Sums of squares for a spin-½ chain with XXZ, ZXX, YYZ, ZYY and ZZ terms

Each site n ∈ ℤ has a spin ½, with Pauli matrices Xₙ, Yₙ, Zₙ, and

H = Σₙ [XₙXₙ₊₁Zₙ₊₂ + ZₙXₙ₊₁Xₙ₊₂ − 2 (YₙYₙ₊₁Zₙ₊₂ + ZₙYₙ₊₁Yₙ₊₂) − 0.5 ZₙZₙ₊₁].

Bound the ground-state energy per site, e, by writing H as a constant plus squares.

Bounds are rounded outwards (lower ones down, upper ones up). Gaps come from the printed numbers.

Term by term, e ≥ −6.5. Anticommuting terms do better, with a term shared among its translates where that helps: (0.5X₁X₂Z₃ − 0.5Z₂Z₃ + 0.5X₃X₄Z₅)² = 0.75, (−(2/3)Y₁Y₂Z₃ − (2/3)Y₂Y₃Z₄ − (2/3)Y₃Y₄Z₅)² = 4/3, ((1/3)Z₁X₂X₃ + (1/3)Z₂X₃X₄ + (1/3)Z₃X₄X₅)² = 1/3 and (−(2/3)Z₁Y₂Y₃ − (2/3)Z₂Y₃Y₄ − (2/3)Z₃Y₄Y₅)² = 4/3, so e ≥ −√0.75 − √(4/3) − √(1/3) − √(4/3) ≥ −3.753.

A square A†A has a nonnegative mean, and a Pauli string's lies in [−1, 1]. Write ≃ for equality once summed over translates.
A = 8 − 3Z₂Z₃ + 2X₁X₂Z₃ − 4Y₁Y₂Z₃ + 2X₃X₄Z₅ − 4Y₃Y₄Z₅ has A†A = 113 + 16Z₁Z₂ − 48Z₂Z₃ + 16Z₃Z₄ + 32X₁X₂Z₃ − 64Y₁Y₂Z₃ + 32X₃X₄Z₅ − 64Y₃Y₄Z₅ ≃ 113 − 16Z₁Z₂ + 64X₁X₂Z₃ − 128Y₁Y₂Z₃.
B = 8 − 3Z₃Z₄ + 2Z₁X₂X₃ − 4Z₁Y₂Y₃ + 2Z₃X₄X₅ − 4Z₃Y₄Y₅ has B†B = 113 + 16Z₂Z₃ − 48Z₃Z₄ + 16Z₄Z₅ + 32Z₁X₂X₃ − 64Z₁Y₂Y₃ + 32Z₃X₄X₅ − 64Z₃Y₄Y₅ ≃ 113 − 16Z₁Z₂ + 64Z₁X₂X₃ − 128Z₁Y₂Y₃.
The summand of H is then ≃ 0.015625 A†A + 0.015625 B†B − 3.53125, so e ≥ −3.53125.

Matrix-product states of bond dimension χ give e ≤ −2.825 (χ = 2), −3.110 (χ = 4), −3.121 (χ = 8) and −3.122 (χ = 16 to 32). From its unrounded means, the best has ⟨A†A⟩ = 13.1 and ⟨B†B⟩ = 13.1. With their weights these contribute 0.205 + 0.205 = 0.410, which up to rounding is its excess over −3.53125. The best product state found has −1.719, which puts the correlation energy at about 1.403. Gaps to −3.122 below are fractions of that.

A semidefinite program finds the best squares built from all strings, of limited length, in a window of sites, with leftover terms of H bounded by their size:

most factors | most sites spanned | window | strings | e ≥ | gap | time
1 | 1 | 4 | 13 | −6.5 | 241% | 0.01 s
1 | 1 | 12 | 37 | −6.5 | 241% | 0.02 s
2 | 2 | 4 | 40 | −4.50001 | 98% | 0.02 s
2 | 2 | 10 | 112 | −4.004 | 63% | 0.06 s
2 | 3 | 6 | 100 | −3.709 | 42% | 0.05 s
3 | 3 | 4 | 112 | −4.50001 | 98% | 0.04 s
3 | 3 | 6 | 208 | −3.317 | 14% | 0.2 s
2 | 3 | 10 | 184 | −3.614 | 35% | 0.1 s
3 | 3 | 8 | 304 | −3.300 | 13% | 0.7 s
3 | 3 | 12 | 496 | −3.269 | 10% | 5 s
3 | 4 | 6 | 397 | −3.282 | 11% | 0.6 s
4 | 4 | 6 | 640 | −3.281 | 11% | 3 s

So −3.269 ≤ e ≤ −3.122. The lower bound comes from the row (3, 3, 12), by a separate certificate that is not printed.

uncertified mean | best row's optimum | trial state
XₙXₙ₊₁Zₙ₊₂ | −0.493 | −0.466
ZₙXₙ₊₁Xₙ₊₂ | −0.493 | −0.466
YₙYₙ₊₁Zₙ₊₂ | 0.506 | 0.479
ZₙYₙ₊₁Yₙ₊₂ | 0.506 | 0.479
ZₙZₙ₊₁ | 0.518 | 0.553